Raising a lower bound one operator at a time: 7 electrons in 5 orbitals of H₃C···Cl···CN with Cl 2.01 Å from C2 and 2.47 Å from C6

The reacting complex H₃C···Cl···CN, with Cl 2.01 Å from C2 and 2.47 Å from C6, in a straight line. Its heavy atoms lie along y. Bond lengths in Å: C6–N 1.14. We keep 7 electrons in 5 localized ROHF/6-31G orbitals of the doublet, and freeze the other 32. Filled in the mean field: 1 = πx(C6–N), 2 = px(Cl), 3 = pz(Cl). Half filled: 4 = sp(C6). Empty: 5 = πx*(C6–N).

Let a_p and b_p remove an up and a down electron from orbital p, and E_pq = a_p†a_q + b_p†b_q. Then H = Σ h_pq E_pq + ½ Σ (pq|rs) (E_pq E_rs − δ_qr E_ps) is defined by these rounded integrals, with h_pq = h_qp and (pq|rs) = (qp|rs) = (rs|pq). Any others are set to zero. That can drop small repulsion integrals. With that and the rounding, this H is only a model of the active space. Energies are in millihartree.
h11 = −2098, h22 = −2479, h33 = −2478, h44 = −2370, h55 = −1769, h12 = −14, h15 = −174, h25 = 19
(11|11) = 526, (11|22) = 168, (11|33) = 167, (11|44) = 419, (11|55) = 529, (22|22) = 524, (22|33) = 466, (22|44) = 244, (22|55) = 180, (33|33) = 524, (33|44) = 244, (33|55) = 179, (44|44) = 611, (44|55) = 465, (55|55) = 556
(14|14) = 26, (15|15) = 161, (23|23) = 29, (24|24) = 3, (25|25) = 2, (34|34) = 3, (45|45) = 45
(11|12) = −4, (11|15) = −39, (11|25) = 12, (22|15) = 31, (22|25) = −17, (33|15) = 30, (33|25) = −14, (44|12) = 3, (44|15) = 106, (44|25) = 8, (55|12) = −3, (55|15) = −22, (55|25) = 13
(12|15) = 6, (14|45) = 30, (15|25) = −2, (23|35) = −2, (24|45) = 2

E₀ is the lowest energy of this finite-basis H for 7 electrons with total spin 1/2. ⟨H⟩ is linear in the moments γ_pq = ⟨E_pq⟩ and Γ(pq|rs) = ⟨E_pq E_rs⟩ − δ_qr γ_ps, the spin-free one- and two-electron reduced density matrices (RDMs). As H is real, we can take the state to be real, with γ_pq = γ_qp and Γ(pq|rs) = Γ(rs|pq) = Γ(qp|sr). Minimizing ⟨H⟩ over all values of the moments that meet a chosen set of necessary conditions is a semidefinite program, and gives a lower bound (the variational 2-RDM method, or bootstrap).

Our operators are the excitations E_pq, the triplet excitations M_pq = √6 b_p†a_q, the singlet pairs S_pq = b_q a_p + b_p a_q, the triplet pairs T_pq = √6 a_q a_p, the hole pairs S† and T†, and c_p = √2 a_p and c†. The square roots only clear fractions. Averaging a state over all directions of its spin leaves γ and Γ unchanged, so we always do so, for trial states too. Then γ and Γ determine the averages of our operators' products. Normal ordering gives
⟨E_pq†E_rs⟩ = δ_pr γ_qs + Γ(qp|rs)
⟨M_pq†M_rs⟩ = 3δ_pr γ_qs − Γ(qp|rs) − 2Γ(qs|rp)
⟨S_pq†S_rs⟩ = Γ(pr|qs) + Γ(ps|qr)
⟨T_pq†T_rs⟩ = Γ(pr|qs) − Γ(ps|qr)
For holes, add 2δ_pq w_rs + 2δ_rs w_pq − δ_ps w_rq − δ_rq w_ps to each Γ(pq|rs), where w = δ − γ.

The N-representability conditions that we impose are:
- Sum rules, two for the number of electrons and one for the total spin: R = Σ γ_pp − 7, R_pq = Σ_r Γ(pq|rr) − 6γ_pq and V = Σ Γ(pq|qp) + 12 are zero.
- Box bounds: 0 ≤ γ_pp ≤ 2, 0 ≤ Γ(pp|qq) ≤ 4, and any other γ is within ±1 and Γ within ±2.
- ⟨A†A⟩ ≥ 0 for each single operator A above.
- The square O†O has ⟨O†O⟩ ≥ 0 for every real combination O of the operators in a chosen basis, so that their moment matrix ⟨A†B⟩ is positive semidefinite. It has a block for each type of operator, and the constant 1 counts as type E. Complete blocks give the P (S, T), Q (S†, T†) and G (E, M) conditions.

This H is small enough to diagonalize, so we do that first. To make a trial state, we take the main kets of the exact lowest state, and optimize and round their amplitudes. This trial state, which we don't normalize, gives an upper bound. In its kets, pq creates the singlet pair a_p†b_q† + a_q†b_p†, pp creates a_p†b_p†, and a lone p creates a_p†.
ψ = 50|11 22 33 4⟩ − 9|22 33 55 4⟩ − 5|14 22 33 5⟩ − 2|15 22 33 4⟩
Its energy is U ≈ −10012.498, and its correlation energy, counted from its first ket, is 34. The orbitals hold 1.92, 2.00, 2.00, 1.00 and 0.08 electrons. By the gap we mean U minus the lower bound, and by a gain or loss a rise or fall of the lower bound. We also solve with complete blocks beforehand, and use that bound and E₀ to judge our progress and decide when to stop.

We start with the operators that come nearest to annihilating ψ, those whose ⟨A†A⟩ in ψ is under 0.2 times its average over all states with this number and spin:
Block E: all but the constant, E11, E22, E33, E41, E42, E43, E44, E51, E52, E53 and E54
Block M: all but M41, M42, M43, M44, M51, M52, M53 and M54
Block S: S15, S25, S35, S44, S45, S55
Block S†: all but S11†, S14†, S45† and S55†
Block T: T15, T25, T35, T45
Block T†: all but T14† and T45†
Block c: c5
Block c†: c1†, c2†, c3†
The bound is then −10528.

At each step we look for single operators or small groups that would rule out the current minimizer, and shortlist them, mainly by cheap estimates that use ψ. We try each candidate by solving again, and keep the one that raises the bound most per operator. Those that we show or work through are picked afterwards: the winner, and a sample that favours large gains and violations. Choices are made before rounding, and ties or very near ties are broken arbitrarily. Gains, losses and computed bounds follow from the rounded gaps, so a very small gain or loss shows as zero. Moments, matrix entries, weights and other diagnostics are each rounded from unrounded values, so they can disagree in the last digits, or show as zero when small. Numbers are computed in floating point unless they are called proved. Proved bounds are rounded outwards, and the windows between them come from the printed numbers, as do percentages. By the minimizer we mean the optimal moments, taken near their analytic centre if they aren't unique.

The dual solution is a certificate: it writes ⟨H⟩ as the bound plus nonnegative terms, such as weighted squares. A term's slack is its value in ψ, so the slacks add up to the gap and show where the bound, or ψ, falls short. In a tight certificate, an operator's square can therefore have a large weight only if the operator nearly annihilates ψ. A certificate's split into squares isn't unique, so squares that we quote in different places can come from different splits.

Step 1. The gap is 516. We try 38 candidates.
Slack in each block or other part of the certificate, leaving out any that rounds to zero: box bounds 482, single operators 11, M 19, S 4.
The off-diagonal moments that lower the minimizer's energy most, relative to ψ, are Γ(15|44) = −1.61 (0.02 in ψ; coefficient 212 in ⟨H⟩, counting every term with this moment), Γ(15|15) = −2 (−0.34 in ψ; coefficient 161 in ⟨H⟩) and Γ(15|22) = −2.00 (0.03 in ψ; coefficient 62 in ⟨H⟩).
As a check, we then solve for each operator not yet in block E, with these gains: the constant → 23; E11 → 19; E22 → 23; E33 → 23; E41 → 137; E42 → 10; E43 → 0; E44 → 31; E51 → 280; E52 → 13; E53 → 4; E54 → 76.
And for each not yet in block M: M41 → 76; M42 → 0; M43 → 0; M44 → 149; M51 → 278; M52 → 16; M53 → 4; M54 → 53.
And for each not yet in block S: S11 → 309; S12 → 21; S13 → 9; S14 → 111; S22 → 5; S23 → 0; S24 → 11; S33 → 0; S34 → 0.
And for each not yet in block S†: S11† → 54; S14† → 0; S45† → 7; S55† → 36.
And for each not yet in block T: T12 → 13; T13 → 9; T14 → 0; T23 → 0; T24 → 0; T34 → 0.
And for each not yet in block T†: T14† → 0; T45† → 8.
And for each not yet in block c: c1 → 9; c2 → 0; c3 → 0; c4 → 0.
The best of these is also the best of our candidates. We keep S11, which takes a singlet pair from πx(C6–N). The new certificate has S11 in the square of S55 + 0.61 S11 + 0.19 S15 + 0.16 S44 + …, with weight 66, and its cross terms with S11 supply all of the coefficient 161 of Γ(15|15) in ⟨H⟩.

Step 2. The gap is 207.4. We try 37 candidates, and show 11.
Slack by part: box bounds 133, single operators 7, M 19, S 48.
Terms with most slack, taking at most one from each block: 60(2 + Γ(14|45)) has 109; the square of S55 + 0.64 S11 + 0.51 S15 + 0.16 S44 + … with weight 59 has 48.
(a) The minimizer has Γ(25|25) = −2 (0.00 in ψ; coefficient 2 in ⟨H⟩), γ22 = 2.00, γ55 = 0.43, Γ(22|55) = 0.86 and Γ(25|52) = −0.43. For O = M25 − 0.7 M52,
⟨O†O⟩ = [3γ55 − 2Γ(22|55) − Γ(25|52)] + 0.49[3γ22 − 2Γ(22|55) − Γ(25|52)] + 4.2Γ(25|25) = 0.00 + 2.31 − 8.40 = −6.09, against 2.8 in ψ.
Adding M52 would constrain Γ(15|25), Γ(25|25), γ25 and Γ(25|33), whose box-bound terms have slack 8 + 4 + 3 + 1 = 16. It gains 15.8.
(b) The minimizer has Γ(25|44) = −1.01 (0.00 in ψ; coefficient 16 in ⟨H⟩), γ44 = 1.03 and Γ(44|44) = 0.08. For O = E25 + 0.6 E44,
⟨O†O⟩ = [γ55 + Γ(25|52)] + 0.36[γ44 + Γ(44|44)] + 1.2Γ(25|44) = 0.00 + 0.40 − 1.21 = −0.81, against 0.36 in ψ.
Adding E44 gains 26.3.
(c) The minimizer has Γ(14|45) = −2 (−0.18 in ψ; coefficient 60 in ⟨H⟩), Γ(15|44) = −0.95 (0.02 in ψ; coefficient 212 in ⟨H⟩), Γ(11|44) = 1.78, Γ(14|41) = −0.46, Γ(44|55) = 0.22 and Γ(45|54) = −0.12. For O = S45 + 0.8 S14,
⟨O†O⟩ = [Γ(44|55) + Γ(45|54)] + 0.64[Γ(11|44) + Γ(14|41)] + 1.6[Γ(14|45) + Γ(15|44)] = 0.10 + 0.84 − 4.72 = −3.78, against 0.42 in ψ.
Adding S14 would constrain Γ(14|45), whose box-bound term has slack 109. It gains 133.7.
Gains from other candidates: E41 → 109.5; E42 → 9.5; E51 → 28.6; M44 → 128.9; S24 → 10.4; S45† → 7.9; S55† → 29.6; c5† → 3.9.
We keep S14, which takes a singlet pair from πx(C6–N) and sp(C6). The new certificate has S14 in the square of S45 + 0.54 S14, with weight 55, and its cross terms with S14 supply all of the coefficient 60 of Γ(14|45) in ⟨H⟩.

Step 3. The gap is 73.7. We try 32 candidates, and show 11.
Slack by part: box bounds 24, single operators 7, M 11, S 31, T 1.
(a) The minimizer has Γ(25|25) = −2 (0.00 in ψ; coefficient 2 in ⟨H⟩). For A = S22† and B = S55†,
⟨A†A⟩ = 4 − 4γ22 + 2Γ(22|22) = 0
⟨A†B⟩ = 2Γ(25|25) = −4, ⟨B†B⟩ = 4 − 4γ55 + 2Γ(55|55) = 3.44
So O = A + 0.7B has ⟨O†O⟩ = −3.9, against 1.9 in ψ.
Adding S55† gains 24.1.
(b) The minimizer has Γ(15|25) = 2 (0.00 in ψ; coefficient −4 in ⟨H⟩), Γ(11|22) = 3.45, Γ(12|21) = −1.73 and Γ(55|55) = 0.27. For O = S55 − 0.9 S12,
⟨O†O⟩ = 2Γ(55|55) + 0.81[Γ(11|22) + Γ(12|21)] − 3.6Γ(15|25) = 0.54 + 1.39 − 7.20 = −5.27, against 1.7 in ψ.
Adding S12 gains 11.9.
(c) The minimizer has γ11 = 1.73, γ55 = 0.28, Γ(11|55) = 0.14, Γ(15|51) = −0.13, Γ(22|55) = 0.55 and Γ(25|52) = −0.27. For O = M25 + 0.7 M51,
⟨O†O⟩ = [3γ55 − 2Γ(22|55) − Γ(25|52)] + 0.49[3γ11 − 2Γ(11|55) − Γ(15|51)] − 4.2Γ(15|25) = 0.01 + 2.47 − 8.40 = −5.92, against 2.8 in ψ.
Adding M51 gains 43.2.
Gains from other candidates: the constant → 4.2; E11, E51 and E52 → 33.3; E42 → 9.4; E44 → 11.8; E51 → 29.2; E52 → 12.6; M52 → 15.8; M54 → 13.6.
We keep M51, which moves an electron from πx(C6–N) to πx*(C6–N) and flips its spin. To see why M15 and M51 go together, note that M15|22 33 55 4⟩ = −M51|11 22 33 4⟩. These kets have amplitudes −9 and 50 in ψ, so they cancel in M15 − 0.18 M51. Its square averages to 0.030 in ψ, against 0.21 for M15 alone. The new certificate has M51 in the square of M15 − 0.29 M55 + 0.29 M11 − 0.2 M51 + …, with weight 94, and its cross terms with M51 supply 116 of the coefficient 161 of Γ(15|15) in ⟨H⟩.

In tables, O combines the new operators, and perhaps some already in the basis, so that its square has a negative average at the minimizer.

Step 4. The gap is 30.5. We try 25 candidates, and show 8.
Terms with most slack: 4.0(2 + Γ(24|45)) has 8; the square of S45 + 0.45 S14 with weight 67 has 7.
Off the diagonal, the energy is lowered most by Γ(15|44) = −0.07 (0.02 in ψ; coefficient 212 in ⟨H⟩), Γ(14|45) = −0.35 (−0.18 in ψ; coefficient 60 in ⟨H⟩), Γ(14|14) = −0.34 (0.00 in ψ; coefficient 26 in ⟨H⟩) and Γ(24|45) = −2 (0.00 in ψ; coefficient 4 in ⟨H⟩).
The minimizer has Γ(24|45) = −2 (0.00 in ψ; coefficient 4 in ⟨H⟩). For A = S24† and B = S45†,
⟨A†A⟩ = 2 − γ22 − γ44 + Γ(22|44) + Γ(24|42) = 0
⟨A†B⟩ = −γ25 + Γ(24|45) + Γ(25|44) = −2.02, ⟨B†B⟩ = 2 − γ44 − γ55 + Γ(44|55) + Γ(45|54) = 1.05
So O = A + 0.8B has ⟨O†O⟩ = −2.6, against 0.62 in ψ.
Adding S45† gains 8.0.
Other candidates:
add | O | ⟨O†O⟩ | in ψ | gain
E41 | E14 + 0.3 E41 | −0.12 | 0.14 | 1.2
E42 | E45 + 0.8 E42 | −2.4 | 0.69 | 6.2
E54 | E24 + 0.8 E54 | −2.5 | 0.62 | 8.7
M44 | M25 − 0.7 M44 | −4.2 | 1.5 | 16.6
M52 | M25 − 0.6 M52 | −5.1 | 2.1 | 3.9
S22 | S55 + 0.6 S22 | −3.2 | 1.6 | 3.9
S24 | S45 + 0.8 S24 | −2.4 | 0.69 | 8.0
We keep M44, which flips the spin in sp(C6).

Step 5. The gap is 13.87. We try 22 candidates, and show 6.
Slack by part: box bounds 4.0, single operators 2.6, M 2.4, S 4.9.
Terms with most slack: 2.0(2 + Γ(25|25)) has 4.0; the square of S44 − 0.96 S15 + 0.72 S55 + 0.34 S11 + … with weight 22 has 3.3.
The minimizer has Γ(14|14) = −0.30 (0.00 in ψ; coefficient 26 in ⟨H⟩), γ11 = 1.85, γ44 = 1.026, Γ(11|44) = 1.94 and Γ(14|41) = −0.90. For O = M14 − 0.3 M41,
⟨O†O⟩ = [3γ44 − 2Γ(11|44) − Γ(14|41)] + 0.09[3γ11 − 2Γ(11|44) − Γ(14|41)] + 1.8Γ(14|14) = 0.10 + 0.23 − 0.54 = −0.21, against 0.36 in ψ.
Adding M41 gains 1.13.
Other candidates:
add | O | ⟨O†O⟩ | in ψ | gain
E52 | E25 + 0.6 E52 | −1.7 | 0.69 | 3.93
M52 | M25 − 0.6 M52 | −5.2 | 2.1 | 4.03
S22 | S55 + 0.6 S22 | −3.1 | 1.6 | 3.98
S11† | S11† + S44† | −1.2 | 0.12 | 5.30
S55† | S22† + 0.6 S55† | −3.5 | 1.4 | 4.33
We keep S11†, which puts a singlet pair into πx(C6–N). The new certificate has S11† in the square of S15† − 0.44 S11† − 0.18 S44† − 0.15 S25† + …, with weight 57, and its cross terms with S11† supply 17 of the coefficient 26 of Γ(14|14) in ⟨H⟩.

Step 6. The gap is 8.57. We try 19 candidates, and show 4.
Terms with most slack: 2.0(2 + Γ(25|25)) has 4.0; the square of M15 − 0.21 M51 + 0.21 M11 − 0.19 M55 + … with weight 104 has 1.6; the square of S45 + 0.25 S14 with weight 35 has 1.1.
(a) The minimizer has Γ(25|25) = −2 (0.00 in ψ; coefficient 2 in ⟨H⟩), Γ(22|22) = 2.00 and Γ(55|55) = 0.11. For O = S55 + 0.6 S22,
⟨O†O⟩ = 2Γ(55|55) + 0.72Γ(22|22) + 2.4Γ(25|25) = 0.22 + 1.44 − 4.80 = −3.14, against 1.6 in ψ.
Adding S22 would constrain Γ(25|25), whose box-bound term has slack 4.0. It gains 3.97.
(b) The minimizer has γ22 = 2.00, γ55 = 0.11, Γ(22|55) = 0.22 and Γ(25|52) = −0.11. For O = M25 − 0.6 M52,
⟨O†O⟩ = [3γ55 − 2Γ(22|55) − Γ(25|52)] + 0.36[3γ22 − 2Γ(22|55) − Γ(25|52)] + 3.6Γ(25|25) = 0.00 + 2.04 − 7.20 = −5.16, against 2.1 in ψ.
Adding M52 would constrain Γ(25|25), whose box-bound term has slack 4.0. It gains 4.08.
(c) For O = S22† + 0.6 S55†,
⟨O†O⟩ = [4 − 4γ22 + 2Γ(22|22)] + 0.36[4 − 4γ55 + 2Γ(55|55)] + 2.4Γ(25|25) = 0.00 + 1.36 − 4.80 = −3.44, against 1.4 in ψ.
Adding S55† would constrain Γ(25|25), whose box-bound term has slack 4.0. It gains 6.07.
Gains from other candidates: E52 → 3.96.
We keep S55†, which puts a singlet pair into πx*(C6–N). Note that S11†|22 33 55 4⟩ = S55†|11 22 33 4⟩. These kets have amplitudes −9 and 50 in ψ, so they cancel in S11† + 0.18 S55†. Its square averages to 0 in ψ, against 0.12 for S11† alone. The new certificate has S55† in the square of S15† − 0.63 S11† + 0.54 S25† − 0.13 S55† − 0.11 S22† + …, with weight 34, and its cross terms with S55† supply all of the coefficient 2 of Γ(25|25) in ⟨H⟩.

With 6 operators added, the bound is −10014.993 and the gap is 2.495. We stop here, because little is left to gain in this way.

If a square averages to −v at the minimizer, forcing it up to zero should raise the bound by about kv²/2, where k is its stiffness. A new operator often gains more than that, since it allows other squares too. One extra solve gives the stiffness of every square: 1/k = gᵀ(∇²Φ)⁻¹g, where g is the gradient of that average with respect to the independent moments, and Φ = −μ Σ log det is the interior-point solver's barrier, summed over the blocks and scalar inequalities, at the central path's point with μ = gap/200. These estimates can be a poor guide, so we leave them out at steps where box bounds account for much of the gap, and out of a step's table, or its set of worked examples, if that has an estimate far above the gap.

To judge what completing one block would gain, we can add up kv²/2 over the negative eigenvectors that it would have at the last minimizer:
block | lowest eigenvalue | Σ kv²/2 | gain
E | −0.0068 | 0.012 | 0.047
M | −0.0015 | 0.011 | 0.067
S | −0.00064 | 0.007 | 0.048
S† | −0.0074 | 0.012 | 0.022
T | 0.0090 | 0 | 0.000
T† | −0.00055 | 0.009 | 0.030
Completing every block, which gives all of P, Q and G, would leave a gap of 2.386. Adding the T1 and T2 conditions as well, ⟨O†O + OO†⟩ ≥ 0 for every cubic O, would leave 0.102.

To see which of the first 5 choices still matter, we take each out of the final basis in turn:
operators | gain when added | loss if removed now
S11 | 309 | 3.85
S14 | 133.7 | 1.01
M51 | 43.2 | 7.19
M44 | 16.6 | 16.70
S11† | 5.30 | 7.04

For a proof in whole numbers, we take the conditions that we chose, and leave out operators or split blocks wherever that loses little. We then search for whole numbers near their sum-of-squares certificate for 20⟨H⟩, by lattice reduction and simulated annealing, having found nothing good enough for 10⟨H⟩. Each Gram matrix Z below is given by its lower triangle. It is positive semidefinite, since in Gaussian elimination every pivot is positive, and so Σ Z_AB ⟨A†B⟩ ≥ 0.

E25: 459
E21: 409 403
Pivots: 459, 39

M15: 2499
M25: 53 1277
M21: −34 727 1065
M55: 196 −26 −27 164
M11: 460 −16 22 −14 108
M51: −460 0 4 −40 −84 85
M44: −289 −20 0 −18 −54 53 34
Pivots: 2499, 1276, 649, 148, 2.9, 0.06, 0.20

S15: 3873
S55: −770 268
S44: −294 194 188
S11: −192 63 44 15
S25: −215 37 9 9 14
Pivots: 3873, 115, 5.8, 0.11, 0.30

S45: 554
S14: 128 30
Pivots: 554, 0.43

S33†: 4299
S22†: 145 2445
S15†: 0 0 1601
S44†: 15 15 594 1173
S25†: −20 −240 174 11 570
S12†: 0 −30 92 0 318 388
S11†: 0 0 −512 86 0 −37 264
S55†: 0 10 −94 31 −16 −20 52 11
Pivots: 4299, 2440, 1601, 952, 525, 206, 3.5, 0.03

S23†: 6420
S13†: −30 836
S35†: −230 −578 722
Pivots: 6420, 836, 313

T23†: 6182
T13†: −30 1110
T35†: 190 578 996
Pivots: 6182, 1110, 688

Single squares, with |O|² = O†O: 2404|S34†|² + 550|S24†|² + 2618|T34†|² + 764|T24†|²
Sum rules: −9592 R + 4889 R11 + 120 R12 + 3512 R15 + 213 R22 + 280 R25 − 3495 R33 + 3353 R44 + 5357 R55 + 137 V
Subtract the averages of all these from 20⟨H⟩. For example, these coefficients of 20⟨H⟩ split as follows:
γ15: −6960 = 818 (E) + 6882 (M) + 2944 (S†) + 3468 (T†) − 21072 (sum rules)
Γ(14|41): 520 = 216 (M) + 30 (S) + 274 (sum rules)
Γ(14|45): 1200 = 944 (M) + 256 (S)
Γ(15|15): 3220 = 2760 (M) + 252 (S) + 208 (S†)
Γ(15|44): 4240 = 472 (M) + 256 (S) + 3512 (sum rules)
Γ(23|32): 580 = 6420 (S†) − 6182 (T†) + 274 (sum rules) + 68 (remainder)
Γ(24|42): 60 = −214 (single squares) + 274 (sum rules)
The remainder is −198558 − 164γ22 − 642γ33 + 68Γ(23|32), which by the box bounds is at least −200306.
So E₀ ≥ −200306/20. The computed bound was −10014.993, so this shorter proof gives up 0.307.

With the trial state, we have proved −10015.300 ≤ E₀ ≤ −10012.497, a window of 2.803, or 8.2% of ψ's correlation energy. Our earlier diagonalization gave E₀ ≈ −10012.599, so the lower bound is off by 2.701 and the upper by 0.102.